Raising a 2-RDM bound without knowing the answer: 8 electrons in 8 orbitals of the molecule CB(N)C=O

The molecule C₂H₆BNO (SMILES CB(N)C=O, with its heavy atoms numbered from the left). Bond lengths in Å: B–N 1.38; C4–O 1.21; N–H9, N–H10 1.01. We keep 8 electrons in 8 localized RHF/6-31G orbitals, and freeze the other 30. Filled in the mean field: 1 = σ(N–H9), 2 = σ(N–H10), 3 = π(C4–O), 4 = π(B–N). Empty: 5 = π*(C4–O), 6 = π*(B–N), 7 = σ*(N–H9), 8 = σ*(N–H10).

H = Σ h_pq E_pq + ½ Σ (pq|rs)(E_pq E_rs − δ_qr E_ps), where E_pq = a_p†a_q + b_p†b_q, and a and b annihilate up and down electrons. Our bounds are for this finite model, defined by these rounded integrals, with h_pq = h_qp, (pq|rs) = (qp|rs) = (rs|pq) and all others zero. Repulsion integrals under 10 were replaced by their mean field. All energies are in millihartree.
h11 = −3836, h22 = −3916, h33 = −2178, h44 = −3376, h55 = −1803, h66 = −2196, h77 = −2719, h88 = −2784, h12 = −210, h17 = −540, h18 = −48, h27 = −37, h28 = −494, h34 = −9, h35 = 64, h36 = −18, h45 = 66, h46 = 517, h56 = −88, h78 = −17
(11|11) = 758, (11|22) = 485, (11|33) = 159, (11|44) = 514, (11|55) = 165, (11|66) = 330, (11|77) = 682, (11|88) = 453, (22|22) = 761, (22|33) = 199, (22|44) = 516, (22|55) = 200, (22|66) = 334, (22|77) = 458, (22|88) = 680, (33|33) = 559, (33|44) = 193, (33|55) = 527, (33|66) = 226, (33|77) = 155, (33|88) = 199, (44|44) = 566, (44|55) = 202, (44|66) = 395, (44|77) = 474, (44|88) = 471, (55|55) = 567, (55|66) = 252, (55|77) = 161, (55|88) = 197, (66|66) = 469, (66|77) = 311, (66|88) = 311, (77|77) = 676, (77|88) = 429, (88|88) = 672
(12|12) = 25, (14|14) = 41, (16|16) = 12, (17|17) = 172, (18|18) = 22, (24|24) = 41, (26|26) = 12, (27|27) = 22, (28|28) = 170, (35|35) = 166, (46|46) = 83, (47|47) = 20, (48|48) = 19, (78|78) = 19
(11|12) = 26, (11|17) = 52, (11|27) = 29, (11|28) = 123, (11|36) = 12, (11|45) = −20, (11|46) = −121, (22|12) = 26, (22|17) = 124, (22|18) = 30, (22|28) = 51, (22|45) = −17, (22|46) = −120, (33|17) = 20, (33|34) = −11, (33|35) = −90, (33|36) = −35, (33|45) = 21, (33|46) = 16, (44|12) = 13, (44|17) = 121, (44|28) = 120, (44|35) = 13, (44|36) = 15, (44|45) = −21, (44|46) = −107, (44|78) = −15, (55|17) = 21, (55|36) = −31, (55|45) = 20, (55|46) = 22, (66|17) = 65, (66|28) = 64, (66|35) = 35, (66|36) = 22, (66|45) = −10, (66|46) = 24, (66|78) = −14, (77|12) = 16, (77|27) = 23, (77|28) = 117, (77|36) = 11, (77|45) = −18, (77|46) = −109, (88|12) = 15, (88|17) = 116, (88|18) = 24, (88|45) = −15, (88|46) = −106
(12|17) = 12, (12|18) = 20, (12|27) = 20, (12|28) = 13, (12|46) = −14, (12|78) = 17, (14|16) = −21, (14|24) = 19, (14|26) = −12, (14|47) = 23, (14|67) = −15, (16|24) = −12, (16|47) = −13, (17|28) = 57, (17|46) = −46, (18|27) = 16, (18|78) = 18, (24|26) = −21, (24|47) = 10, (24|48) = 23, (24|68) = −14, (26|48) = −13, (27|78) = 18, (28|46) = −46, (34|35) = 12, (35|36) = 11, (35|56) = −19, (47|67) = −12, (48|68) = −11

We want a good lower bound on the energy E of the lowest singlet, and will compare with a trial state only at the end. The variational 2-RDM (two-electron reduced density matrix) lower bound, or bootstrap, is a semidefinite program. Its unknowns are the one- and two-body moments (expectation values), and it minimizes ⟨H⟩ under conditions that the true state meets. The moments that it finds, the minimizer, need not be those of any state. They can be taken real, and averaged over spin rotations and the changes of orbitals' signs that leave H unchanged. We start with the sum rules ⟨N⟩ = 8, ⟨E_pq N⟩ = 8⟨E_pq⟩ and ⟨S²⟩ = 0, and with ⟨O†O⟩ ≥ 0 for every O that removes two electrons (the P condition), adds two (Q) or moves one (G). At each step we try further conditions, going on to larger ones, up to a limit, if none gains much. We shortlist them by their results, and from that list keep the cheapest that gains at least three quarters as much as the best.

For orbital 1, say, α1 = a1†a1, β1 = b1†b1, α1′ = 1 − α1, n1 = E11, m1 = 2 − n1, S1 is its spin, and z1, s1 and d1 project on zero, single and double occupation. Numbers are computed in floating point unless they are called proved. Proved bounds are rounded outwards. Unproved energies and gains can be off by 1 in their last digit, as we round them so that they add up. Working uses the printed numbers, an expectation value given without working uses the unrounded moments, and a 0 may be a small number rounded.

Step 1. P, Q and G give −16005.061. We show a few of the moments, rounded, in units of 10⁻⁴.
moment | meaning | minimizer
m3 | holes in π(C4–O) | 868
n5 | electrons in π*(C4–O) | 860
n6 | electrons in π*(B–N) | 263
m3n5 | holes in π(C4–O) times electrons in π*(C4–O) | 1678
m4n6 | holes in π(B–N) times electrons in π*(B–N) | 446
m3n8 | holes in π(C4–O) times electrons in σ*(N–H10) | 393
S4·S6 | spin correlation of π(B–N) and π*(B–N) | −28
S2·S8 | spin correlation of σ(N–H10) and σ*(N–H10) | −17
S5·S6 | spin correlation of π*(C4–O) and π*(B–N) | −17
E53² | a pair from π(C4–O) to π*(C4–O) | −3941
E64² | a pair from π(B–N) to π*(B–N) | −1912
E71² | a pair from σ(N–H9) to σ*(N–H9) | −1835

Erdahl's T1 condition is ⟨O†O + OO†⟩ ≥ 0 for any sum O of products of three annihilators. The three-body terms cancel. T2 is like T1, but for products of a creator followed by two annihilators. The negative eigenvalues of the whole T1 matrix, over spin orbitals, add up to −2194 in those units, with most weight on products of the orbitals 338 (8%), 356 (7%), 255 (5%) and 256 (5%). Those of T2 add up to −8807, led by 5†38 (7%), 3†25 (6%), 8†56 (2%) and 4†35 (2%).

To find the numbered tests, we scan thousands of simple inequalities at the minimizer, and pick a few that it breaks, favouring short ones with a large estimated gain.

(1) An odd number of electrons in π(C4–O), π*(C4–O) and π*(B–N) leaves a net spin. With Y = m3 − n5 − n6 + 1 and T = S3 + S5 + S6, Y + 2Tz is odd, so its square is at least 1, and averaging over rotations gives 3Y² + 4T² ≥ 3.
⟨Y²⟩ = ⟨1 + 3 m3 − n5 − n6 + 2 z3 + 2 d5 + 2 d6 − 2 m3n5 − 2 m3n6 + 2 n5n6⟩ = 10000 + 3(868) − 860 − 263 + 2(424) + 2(408) + 2(96) − 2(1678) − 2(117) + 2(26) = 9799
⟨T²⟩ = ⟨¾ s3 + ¾ s5 + ¾ s6 + 2 S3·S5 + 2 S3·S6 + 2 S5·S6⟩ = ¾(21) + ¾(45) + ¾(72) + 2(−14) + 2(1) + 2(−17) = 43.5
⟨3Y² + 4T² − 3⟩ = 3(9799) + 4(43.5) − 30000 = −429, which is impossible.

(2) The spin of π(B–N) can couple to σ*(N–H9) only while that holds one electron, and S4·S7 is −¾ in a singlet and ¼ in a triplet. So S4·S7 ≤ ¼ s7.
⟨¼ s7 − S4·S7⟩ = ¼(25) − 12 = −5.75, which is impossible.

T2′ extends T2 by letting each of its two squares add its own single annihilators, on any of the same orbitals, to O. Braces limit O to some orbitals. Three sets in braces give the orbitals for each of O's three factors. Doublet or quartet limits O to that spin. We can ask that a few orbitals have a positive reduced density matrix, with only the electron numbers and spins that the other orbitals can complete. Its higher moments are new unknowns, shared with any other condition on those orbitals.
A condition's cost is its number of Lagrange multipliers: one for an equation or inequality, and r(r + 1)/2 for each spin block with r rows, which makes 6304 for P, Q and G. Its least eigenvalue is that of its matrix at the current minimizer, in the moments' units, with a row for each distinct product of operators. Its gain is the rise in the bound when we add it and solve again. A density matrix has a row for each allowed state. Higher moments are chosen to make the least eigenvalue as large as possible, even where kept conditions share them.
To search for good orbitals for a type of condition, we estimate the gains of many choices, solve with up to three of the most promising, and list the best. Other candidates may just take the orbitals of a numbered test. In all we solve with 13 conditions, and list 8.
condition | cost | least eigenvalue | gain
(2) alone | 1 | – | 0.015
(1) alone | 1 | – | 0.502
density matrix of {3,5,6} | 105 | −1.2 | 0.592
density matrix of {1,6,7} | 105 | −0.95 | 0.217
quartet T1 on {1,2,4,6,7,8} | 210 | −15 | 0.659
T2′ on {4,6}†{3}{4,5,6} | 231 | −19 | 0.379
T1 on {1,2,4,7,8} | 875 | −27 | 1.661
T1 on {2,6,8}{4,5,6}{2,3,6,8} | 981 | −19 | 0.864
We keep T1 on {1,2,4,7,8}, and the bound rises to −16003.400.

Step 2. From here on we mostly pick moments that have changed a lot, or that a test below depends on.
moment | meaning | last minimizer | minimizer
m2m3 | holes in σ(N–H10) times holes in π(C4–O) | 354 | 292
m3n6 | holes in π(C4–O) times electrons in π*(B–N) | 117 | 58
m4n5 | holes in π(B–N) times electrons in π*(C4–O) | 59 | 108
S3·S8 | spin correlation of π(C4–O) and σ*(N–H10) | 0 | 3
E81E72 | electrons from σ(N–H9) to σ*(N–H10) and from σ(N–H10) to σ*(N–H9) | 1 | −53

The negative eigenvalues of T1 add up to −1616, led by 338 (10%), 238 (10%), 456 (8%) and 255 (6%). Those of T2 add up to −6809, led by 5†38 (9%), 3†25 (6%), 6†38 (3%) and 8†56 (3%).

(3) An odd number of electrons in σ(N–H10), π(C4–O) and σ*(N–H10) leaves a net spin. With Y = m2 + m3 − n8 − 1 and T = S2 − S3 + S8, Y + 2Tz is odd, so 3Y² + 4T² ≥ 3.
⟨Y²⟩ = ⟨1 − m2 − m3 + 3 n8 + 2 z2 + 2 z3 + 2 d8 + 2 m2m3 − 2 m2n8 − 2 m3n8⟩ = 10000 − 197 − 871 + 3(203) + 2(80) + 2(423) + 2(84) + 2(292) − 2(358) − 2(389) = 9805
⟨T²⟩ = ⟨¾ s2 + ¾ s3 + ¾ s8 − 2 S2·S3 + 2 S2·S8 − 2 S3·S8⟩ = ¾(37) + ¾(25) + ¾(35) − 2(−4) + 2(−18) − 2(3) ≈ 39
⟨3Y² + 4T² − 3⟩ = 3(9805) + 4(39) − 30000 = −429, which is impossible.

We solve with 22 conditions, and list 12. From a long list like this one we also drop some at random, but never the best of all.
condition | cost | least eigenvalue | gain
density matrix of {2,3,8} | 105 | −3.5 | 0.104
quartet T1 on {2,3,4,5,6,8} | 210 | −20 | 0.179
T2′ on {3,5,6,8}†{3,5}{3,5,8} | 898 | −128 | 0.108
density matrix of {1,4,6,7} | 945 | −0.37 | 0.300
T1 on {2,6,8}{4,5,6}{2,3,6,8} | 981 | −12 | 0.239
T1 on {6,8}{2,3,6,8}{2,3,4,5,6} | 1008 | −20 | 0.299
quartet T2 on {3,4,5}†{2,3,5,6}{1,3,5,6,7,8} | 1485 | −81 | 0.120
quartet T1 | 1596 | −37 | 0.229
T1 on {1,2,4,6,7,8} | 2695 | −14 | 0.623
T2′ on {1,4,6,7} | 2928 | −21 | 0.215
T1 on {1,2,3,4,6,7,8} | 6958 | −37 | 0.719
T2′ on {1,3,5,6,8}†{2,3,5}{3,5,6,8} | 7363 | −149 | 0.151
We keep T1 on {1,2,4,6,7,8}, and the bound rises to −16002.777.

Step 3.
moment | meaning | last minimizer | minimizer
m1m3 | holes in σ(N–H9) times holes in π(C4–O) | 94 | 208
m1n5 | holes in σ(N–H9) times electrons in π*(C4–O) | 93 | 197
m2n5 | holes in σ(N–H10) times electrons in π*(C4–O) | 277 | 256
n5n8 | electrons in π*(C4–O) times electrons in σ*(N–H10) | 371 | 376
E82E64 | electrons from σ(N–H10) to σ*(N–H10) and from π(B–N) to π*(B–N) | 809 | 840

The negative eigenvalues of T1 add up to −1081, led by 338 (16%), 238 (15%), 157 (8%) and 456 (6%). Those of T2 add up to −4816, led by 5†38 (13%), 3†25 (5%), 5†28 (3%) and 6†38 (3%).

(4) An odd number of electrons in σ(N–H10), π*(C4–O) and σ*(N–H10) leaves a net spin. With Y = m2 + n5 − n8 − 1 and T = S2 − S5 + S8, Y + 2Tz is odd, so 3Y² + 4T² ≥ 3.
⟨Y²⟩ = ⟨1 − m2 − n5 + 3 n8 + 2 z2 + 2 d5 + 2 d8 + 2 m2n5 − 2 m2n8 − 2 n5n8⟩ = 10000 − 196 − 859 + 3(202) + 2(77) + 2(408) + 2(81) + 2(256) − 2(349) − 2(376) = 9745
⟨T²⟩ = ⟨¾ s2 + ¾ s5 + ¾ s8 − 2 S2·S5 + 2 S2·S8 − 2 S5·S8⟩ = ¾(42) + ¾(44) + ¾(40) − 2(3) + 2(−19) − 2(−1) = 52.5
⟨3Y² + 4T² − 3⟩ = 3(9745) + 4(52.5) − 30000 = −555, which is impossible.

(5) This tests the amplitude for moving a pair from π(C4–O) to π*(C4–O) with the T2 operators u = b8†a5b5 and v = b8†a3b3, writing (u,v) for ⟨u†v + vu†⟩.
(u,u) = ⟨α5β5β8′ + α5′β5′β8⟩ = ⟨½ n8 + d5 − ½ n5n8⟩ = ½(202) + 408 − ½(376) = 321
(v,v) = ⟨α3β3β8′ + α3′β3′β8⟩ = ⟨1 − m3 − ½ n8 + z3 + ½ m3n8⟩ = 10000 − 873 − ½(202) + 425 + ½(394) = 9648
(u,v) = ⟨a5†b5†b3a3⟩ = ⟨½ E53²⟩ = ½(−3945) = −1972.5
For O = 5u + v, (O,O) = 25(321) + 9648 + 10(−1972.5) = −2052, which is impossible.

We solve with 12 conditions, and list 11.
condition | cost | least eigenvalue | gain
(4) alone | 1 | – | 0.028
density matrix of {2,5,8} | 105 | −3.1 | 0.100
(5) for every choice of orbitals | 336 | – | 0.048
density matrix of {3,5,6,8} | 945 | −2.5 | 0.304
T2′ on {3,5,8}†{3,5}{3,5,6,8} | 1110 | −144 | 0.150
quartet T1 | 1596 | −27 | 0.330
density matrices of {3,4,5,8} and {3,5,6,8} | 1890 | −2.5 | 0.384
T1 on {1,2,3,4,6,7,8} | 6958 | −26 | 0.096
T2′ on {2,3,4,5,8}†{3,4,5}{3,5,6,8} | 7363 | −169 | 0.394
T2 on {2,3,4,5,6,8}†{3,4,5}{3,5,6,8} | 8745 | −137 | 0.466
all of T1 | 15792 | −89 | 0.696
The last addition has raised the gain of quartet T1 from 0.229 to 0.330. We keep all of T1, and the bound rises to −16002.081.

Step 4.
moment | meaning | last minimizer | minimizer
m3m4 | holes in π(C4–O) times holes in π(B–N) | 82 | 18
m3n8 | holes in π(C4–O) times electrons in σ*(N–H10) | 394 | 194
n5n8 | electrons in π*(C4–O) times electrons in σ*(N–H10) | 376 | 189
E42² | a pair from σ(N–H10) to π(B–N) | 33 | 28
E14E74 | electrons from π(B–N) to σ(N–H9) and from π(B–N) to σ*(N–H9) | 2 | 0

The whole T1 matrix has hardly any negative part. The negative eigenvalues of T2 add up to −673, led by 5†35 (12%), 3†35 (9%), 5†55 (7%) and 3†33 (6%).

condition | cost | least eigenvalue | gain
quartet T1 | 1596 | 0 | 0.000
T2′ on {1,2,4,6,7,8} | 30201 | −11 | 0.426
The last addition has cut the gain of quartet T1 from 0.330 to 0.000. We keep T2′ on {1,2,4,6,7,8}, and the bound rises to −16001.655.

Step 5.
moment | meaning | last minimizer | minimizer
m1m3 | holes in σ(N–H9) times holes in π(C4–O) | 177 | 103
m3n7 | holes in π(C4–O) times electrons in σ*(N–H9) | 178 | 102
n5n7 | electrons in π*(C4–O) times electrons in σ*(N–H9) | 175 | 102
E53² | a pair from π(C4–O) to π*(C4–O) | −3935 | −3938
E71E46 | electrons from σ(N–H9) to σ*(N–H9) and from π*(B–N) to π(B–N) | −173 | −165

The whole T1 matrix has hardly any negative part. The negative eigenvalues of T2 add up to −363, led by 5†35 (17%), 3†35 (13%), 5†55 (10%) and 3†33 (9%).

We solve with 5 conditions, and list 4.
condition | cost | least eigenvalue | gain
density matrix of {3,5,6,8} | 945 | −0.82 | 0.062
quartet T1 | 1596 | 0 | 0.000
quartet T2 | 25200 | −0.29 | 0.006
T2′ on {2,3,4,5,6,8} | 30201 | −75 | 0.142
We keep T2′ on {2,3,4,5,6,8}, and the bound rises to −16001.513.

We stop here, as the conditions' gains have become small next to their total so far.

How much is still missing? The bound has risen by 3.548, while the sum of T2's negative eigenvalues, in units of 10⁻⁴, has gone from −8807 to −60. But that sum can't see what T2 itself misses, so a small one doesn't mean a small gap. To know, we need an upper bound.
A configuration lists the number of electrons in each orbital. The upper bound comes from a trial state, here the lowest singlet eigenvector, at −16001.262. Its main configurations, with their weights rounded down, are 22220000 92.8%, 22022000 3.9%, 02220020 0.69%, 20220002 0.68%, 22200200 0.61%, 12210110 0.20%. So the gap was 3.799 and is now 0.251, with 93% of it closed.

These five additions cost 79764. Leaving out each addition in turn would lose 0.000, 0.000, 0.032, 0.425 and 0.142. So T1 on {1,2,4,6,7,8}, for one, could now be dropped. For comparison, P, Q and G would leave 0.819 with all of T1 at a cost of 15792, or 0.082 with all of T2′ at a cost of 164856.

For the conditions that we kept, the Lagrange multipliers write H as a constant plus terms with nonnegative expectation values (a sum-of-squares certificate, too long to print). Rounding them and the trial state, checking in exact arithmetic and rounding the result outwards proves −16001.513 ≤ E ≤ −16001.262.
Evaluating the certificate in the trial state shows where the remaining gap is, rounded so as to add up: 0.011 in P, 0.008 in Q, 0.098 in G, 0.026 in all of T1, 0.071 in T2′ on {1,2,4,6,7,8} and 0.037 in T2′ on {2,3,4,5,6,8}. The other conditions have under 0.001 each.